Boundary terms in a cluster bound for the spinless t–V model on the two-leg ladder at n = 1/2

Spinless fermions move on an infinite one-dimensional lattice with sites A and B in each cell. Each cell's bonds, with the far end's cell offset in brackets, are of two types:
  α (legs): A–A(1), B–B(1), with t = 1
  β (rungs): A–B, with t = 1.5
Each site has three bonds.

  H = Σ_bonds [−t T_ij + V q_i q_j],

with T_ij = c†_i c_j + h.c. and q_i = n_i − ½. Here V = −1. There are n = 1/2 fermions per site, or 1 per cell, and e is the ground-state energy per site.

Take the cluster A0 B0 A1 B1 A2 B2 A3 B3, with sites numbered 1 to 8 in that order. Sites are named by position, so B1 is site B of cell 1. Which equalities between the means of equivalent operators raise its lower bound on e most, starting from equal weights?

Bounds are rounded outwards (lower ones down, upper ones up). Gaps and percentages come from the printed numbers.

Averaging a ground state over the lattice's symmetries keeps its energy and gives equivalent terms equal means. All sites are equivalent. So if a cluster operator h has the same total coefficient, for each type of term, as one cell of H, then 2e = ⟨h⟩, which is at least the lowest level λ of h over all sectors of particle number. Particle–hole symmetry makes a chemical potential unnecessary. A cluster's means refer to the lowest state of h, or to a mixture if there are several. The cluster has the bonds α 13 24 35 46 57 68, β 12 34 56 78. Equal weights give
  h = −(1/3)(T_13 + T_24 + T_35 + T_46 + T_57 + T_68) − 0.375(T_12 + T_34 + T_56 + T_78) − (1/3)(q_1 q_3 + q_2 q_4 + q_3 q_5 + q_4 q_6 + q_5 q_7 + q_6 q_8) − 0.25(q_1 q_2 + q_3 q_4 + q_5 q_6 + q_7 q_8),
and e ≥ −0.8242. The largest sector has 70 states. Some of the means that should agree are (uncertified)
  T_13 0.471, T_35 0.618;
  q_1 q_3 −0.025, q_3 q_5 −0.093;
  T_12 0.642, T_34 0.351;
  q_1 q_2 −0.080, q_3 q_4 −0.003.

Upper bounds come from trial states. Uncorrelated sites, filled at random, have energy 0. A Hartree–Fock state with about equal densities on all sites gives e ≤ −0.7454. Matrix-product states of bond dimension 16, 40 and 100 give e ≤ −0.7635, −0.7660 and −0.7665. A gap is the distance from a lower bound to −0.7665, relative to the energy 0.7665 gained over the uncorrelated sites.

If operators F and G are equivalent in the lattice, a multiple of F − G may be added to h, and the best one forces ⟨F⟩ = ⟨G⟩. Below, operators are averaged over the permutations generated by (1 2)(3 4)(5 6)(7 8) and (1 7)(2 8)(3 5)(4 6). For the five types of operator whose means disagree most, among simple ones on up to three orbitals, imposing just the most violated relation gives
  T_12 − T_34, with mean 0.291: e ≥ −0.8084;
  T_35 − T_13, with mean 0.147: e ≥ −0.8154;
  q_1 T_26 − q_3 T_48, with mean 0.108: e ≥ −0.8073;
  q_3 T_45 − q_1 T_23, with mean 0.084: e ≥ −0.8093;
  q_3 q_4 − q_1 q_2, with mean 0.077: e ≥ −0.8166.
Each step below makes such trials and keeps the best, reoptimizing all coefficients. An arrow is a translation, and ~ another symmetry.
step | F | G | their sites | ⟨F⟩, ⟨G⟩ before | both after | lower bound | its rise as a share of the starting gap
1 | q_1 T_26 | q_3 T_48 | A0 B0 B2 → A1 B1 B3 | 0.170, 0.062 | 0.122 | −0.8073 | 29%
2 | q_3 T_67 | q_1 T_45 | A1 B2 A3 → A0 B1 A2 | 0.045, −0.007 | 0.017 | −0.8018 | 10%
3 | q_1 q_4 | q_3 q_6 | A0 B1 → A1 B2 | −0.020, −0.030 | −0.024 | −0.8010 | 1.4%
4 | T_12 | T_34 | A0 B0 → A1 B1 | 0.509, 0.480 | 0.495 | −0.8006 | 0.7%

At step 2 the largest mismatch, 0.092 between T_12 and T_34, would have gained 0.0031, against 0.0055 for the one kept. Steps 1, 2 and 3 bring in operators that h did not contain. Rounded to three decimals, the final certificate adds to h
  0.54(q_1 T_26 − q_3 T_48) + 0.283(q_3 T_67 − q_1 T_45) + 0.283(q_1 q_4 − q_3 q_6) + 0.062(T_12 − T_34).
With 0, 1, 2, … fermions the lowest levels are about −0.75, −1.25, −1.584, −1.553, −1.601, −1.553, −1.584, −1.25, −0.75. The proved minimum gives e ≥ −1.6011/2 ≥ −0.8006.

Optimizing the weights of H's terms imposes 4 relations and gives −0.8005. Whole families add next to nothing to that. The trials were of q_i q_j and q_k T_ij, alone and in combination.

The gap 0.0340 of the best bound splits among the terms of H by the difference of their uncertified means:
term | coefficient per site | mean in the bound | in the best trial state | part of the gap
T_ij on α bonds | −1 | 0.4885 | 0.3926 | 0.096
q_i q_j on α bonds | −1 | −0.0407 | −0.0127 | −0.028
T_ij on β bonds | −0.75 | 0.4947 | 0.5511 | −0.042
q_i q_j on β bonds | −0.5 | −0.0366 | −0.0533 | 0.008

Result: −0.8005 ≤ e ≤ −0.7665, a gap of 4.4%. The lower bound comes from optimizing the weights of H's terms, by a separate certificate that is not shown. The best mean-field energy found, −0.7454, is too high by 0.0211 to 0.0551.